Bounding H² instead of H: the cluster model in a field on an open chain of three sites

Each site has a spin ½ with Pauli matrices X, Y, Z, and a string is a product of these. Enclose the lowest eigenvalue E₀ of
  (a) H = −2X₁Z₂ − 2Z₁X₂Z₃ − 2Z₂X₃ − Y₁ − 3Y₂ − Y₃
  (b) H = −4X₁Z₂ − 2Z₁X₂Z₃ − 4Z₂X₃ − Y₁ − 3Y₂ − Y₃
  (c) H = −4X₁Z₂ − 4Z₁X₂Z₃ − 4Z₂X₃ − 2Y₁ − 3Y₂ − 2Y₃

Bounds are rounded outwards (lower ones down, upper ones up). Percentages come from the rounded numbers as printed.

(a) A sum Σ aP of mutually anticommuting strings squares to Σ a², so it is at least −√(Σ a²). Splitting the terms into such groups,
  −Y₁ − 2X₁Z₂ ≥ −√(1 + 4) = −√5
  −3Y₂ − 2Z₂X₃ ≥ −√(9 + 4) = −√13
  −2Z₁X₂Z₃ − Y₃ ≥ −√(4 + 1) = −√5
and E₀ ≥ −2√5 − √13 ≥ −8.0777.

In H², only commuting pairs leave cross terms:
  2(−2X₁Z₂)(−2Z₁X₂Z₃) = 8Y₁Y₂Z₃
  2(−2X₁Z₂)(−2Z₂X₃) = 8X₁X₃
  2(−2X₁Z₂)(−Y₃) = 4X₁Z₂Y₃
  2(−2Z₁X₂Z₃)(−2Z₂X₃) = 8Z₁Y₂Y₃
  2(−2Z₂X₃)(−Y₁) = 4Y₁Z₂X₃
  2(−Y₁)(−3Y₂) = 6Y₁Y₂
  2(−Y₁)(−Y₃) = 2Y₁Y₃
  2(−3Y₂)(−Y₃) = 6Y₂Y₃
So H² = 23 + 8Y₁Y₂Z₃ + 8X₁X₃ + 4X₁Z₂Y₃ + 8Z₁Y₂Y₃ + 4Y₁Z₂X₃ + 6Y₁Y₂ + 2Y₁Y₃ + 6Y₂Y₃.

Grouping again,
  6Y₁Y₂ + 8X₁X₃ + 4Y₁Z₂X₃ ≤ √(36 + 64 + 16) = 2√29
  8Y₁Y₂Z₃ + 4X₁Z₂Y₃ + 6Y₂Y₃ ≤ √(64 + 16 + 36) = 2√29
  2Y₁Y₃ + 8Z₁Y₂Y₃ ≤ √(4 + 64) = 2√17
Thus H² ≤ 23 + 2√17 + 4√29 and E₀ ≥ −7.2655.

For an upper bound, take the state (unnormalized, with Z = 1 on ↑):
  6|↑↑↑⟩ + (4 + 3i)|↑↑↓⟩ + (4 + 4i)|↑↓↑⟩ − 5|↑↓↓⟩ + (4 + 3i)|↓↑↑⟩ + (2 + 2i)|↓↑↓⟩ − 5|↓↓↑⟩ + 3|↓↓↓⟩ on sites 1, 2 and 3, with ⟨Y₁⟩ = ⟨Y₃⟩ = 16/37, ⟨Y₂⟩ = 96/185, ⟨X₁Z₂⟩ = ⟨Z₂X₃⟩ = 146/185, ⟨Z₁X₂Z₃⟩ = 28/37
This gives ⟨H⟩ = −2·(146/185) − 2·(28/37) − 2·(146/185) − 16/37 − 3·(96/185) − 16/37 = −1312/185 ≤ −7.0918.

Hence −7.2655 ≤ E₀ ≤ −7.0918, a gap of 2.4% of the trial energy's depth below the spectrum's mean (at 0). Numerically (uncertified) E₀ ≈ −7.1171, so the lower bound has 85% of the slack.

(b) Grouping the terms,
  −Y₁ − 4X₁Z₂ ≥ −√(1 + 16) = −√17
  −3Y₂ − 4Z₂X₃ ≥ −√(9 + 16) = −5
  −2Z₁X₂Z₃ − Y₃ ≥ −√(4 + 1) = −√5
and E₀ ≥ −5 − √5 − √17 ≥ −11.3592.

The cross terms are
  2(−4X₁Z₂)(−2Z₁X₂Z₃) = 16Y₁Y₂Z₃
  2(−4X₁Z₂)(−4Z₂X₃) = 32X₁X₃
  2(−4X₁Z₂)(−Y₃) = 8X₁Z₂Y₃
  2(−2Z₁X₂Z₃)(−4Z₂X₃) = 16Z₁Y₂Y₃
  2(−4Z₂X₃)(−Y₁) = 8Y₁Z₂X₃
  2(−Y₁)(−3Y₂) = 6Y₁Y₂
  2(−Y₁)(−Y₃) = 2Y₁Y₃
  2(−3Y₂)(−Y₃) = 6Y₂Y₃
So H² = 47 + 16Y₁Y₂Z₃ + 32X₁X₃ + 8X₁Z₂Y₃ + 16Z₁Y₂Y₃ + 8Y₁Z₂X₃ + 6Y₁Y₂ + 2Y₁Y₃ + 6Y₂Y₃.

Grouping again,
  6Y₁Y₂ + 32X₁X₃ + 8Y₁Z₂X₃ ≤ √(36 + 1024 + 64) = 2√281
  16Y₁Y₂Z₃ + 8X₁Z₂Y₃ + 6Y₂Y₃ ≤ √(256 + 64 + 36) = 2√89
  2Y₁Y₃ + 16Z₁Y₂Y₃ ≤ √(4 + 256) = 2√65
Thus H² ≤ 47 + 2√65 + 2√89 + 2√281 and E₀ ≥ −10.748.

For an upper bound, take the state:
  7|↑↑↑⟩ + (6 + 3i)|↑↑↓⟩ + (6 + 4i)|↑↓↑⟩ + (−6 − i)|↑↓↓⟩ + (6 + 3i)|↓↑↑⟩ + (5 + 2i)|↓↑↓⟩ + (−6 − i)|↓↓↑⟩ + (5 + i)|↓↓↓⟩ on sites 1, 2 and 3, with ⟨Y₁⟩ = ⟨Y₃⟩ = 7/32, ⟨Y₂⟩ = 47/160, ⟨X₁Z₂⟩ = ⟨Z₂X₃⟩ = 149/160, ⟨Z₁X₂Z₃⟩ = 147/160
This gives ⟨H⟩ = −4·(149/160) − 2·(147/160) − 4·(149/160) − 7/32 − 3·(47/160) − 7/32 = −1697/160 ≤ −10.6062.

Hence −10.748 ≤ E₀ ≤ −10.6062, a gap of 1.3% of the trial energy's depth below the spectrum's mean (at 0). Numerically E₀ ≈ −10.6383, so the lower bound has 77% of the slack.

(c) Grouping the terms,
  −2Y₁ − 4X₁Z₂ ≥ −√(4 + 16) = −2√5
  −3Y₂ − 4Z₂X₃ ≥ −√(9 + 16) = −5
  −4Z₁X₂Z₃ − 2Y₃ ≥ −√(16 + 4) = −2√5
and E₀ ≥ −5 − 4√5 ≥ −13.9443.

The cross terms are
  2(−4X₁Z₂)(−4Z₁X₂Z₃) = 32Y₁Y₂Z₃
  2(−4X₁Z₂)(−4Z₂X₃) = 32X₁X₃
  2(−4X₁Z₂)(−2Y₃) = 16X₁Z₂Y₃
  2(−4Z₁X₂Z₃)(−4Z₂X₃) = 32Z₁Y₂Y₃
  2(−4Z₂X₃)(−2Y₁) = 16Y₁Z₂X₃
  2(−2Y₁)(−3Y₂) = 12Y₁Y₂
  2(−2Y₁)(−2Y₃) = 8Y₁Y₃
  2(−3Y₂)(−2Y₃) = 12Y₂Y₃
So H² = 65 + 32Y₁Y₂Z₃ + 32X₁X₃ + 16X₁Z₂Y₃ + 32Z₁Y₂Y₃ + 16Y₁Z₂X₃ + 12Y₁Y₂ + 8Y₁Y₃ + 12Y₂Y₃.

Grouping again,
  12Y₁Y₂ + 32X₁X₃ + 16Y₁Z₂X₃ ≤ √(144 + 1024 + 256) = 4√89
  32Y₁Y₂Z₃ + 16X₁Z₂Y₃ + 12Y₂Y₃ ≤ √(1024 + 256 + 144) = 4√89
  8Y₁Y₃ + 32Z₁Y₂Y₃ ≤ √(64 + 1024) = 8√17
Thus H² ≤ 65 + 8√17 + 8√89 and E₀ ≥ −13.1703.

For an upper bound, take the state:
  7|↑↑↑⟩ + (6 + 3i)|↑↑↓⟩ + (6 + 4i)|↑↓↑⟩ + (−6 − i)|↑↓↓⟩ + (6 + 3i)|↓↑↑⟩ + (4 + 2i)|↓↑↓⟩ + (−6 − i)|↓↓↑⟩ + 5|↓↓↓⟩ on sites 1, 2 and 3, with ⟨Y₁⟩ = ⟨Y₃⟩ = 44/155, ⟨Y₂⟩ = 42/155, ⟨X₁Z₂⟩ = ⟨Z₂X₃⟩ = 142/155, ⟨Z₁X₂Z₃⟩ = 28/31
This gives ⟨H⟩ = −4·(142/155) − 4·(28/31) − 4·(142/155) − 2·(44/155) − 3·(42/155) − 2·(44/155) = −1998/155 ≤ −12.8903.

Hence −13.1703 ≤ E₀ ≤ −12.8903, a gap of 2.2% of the trial energy's depth below the spectrum's mean (at 0). Numerically E₀ ≈ −12.9573, so the lower bound has 76% of the slack.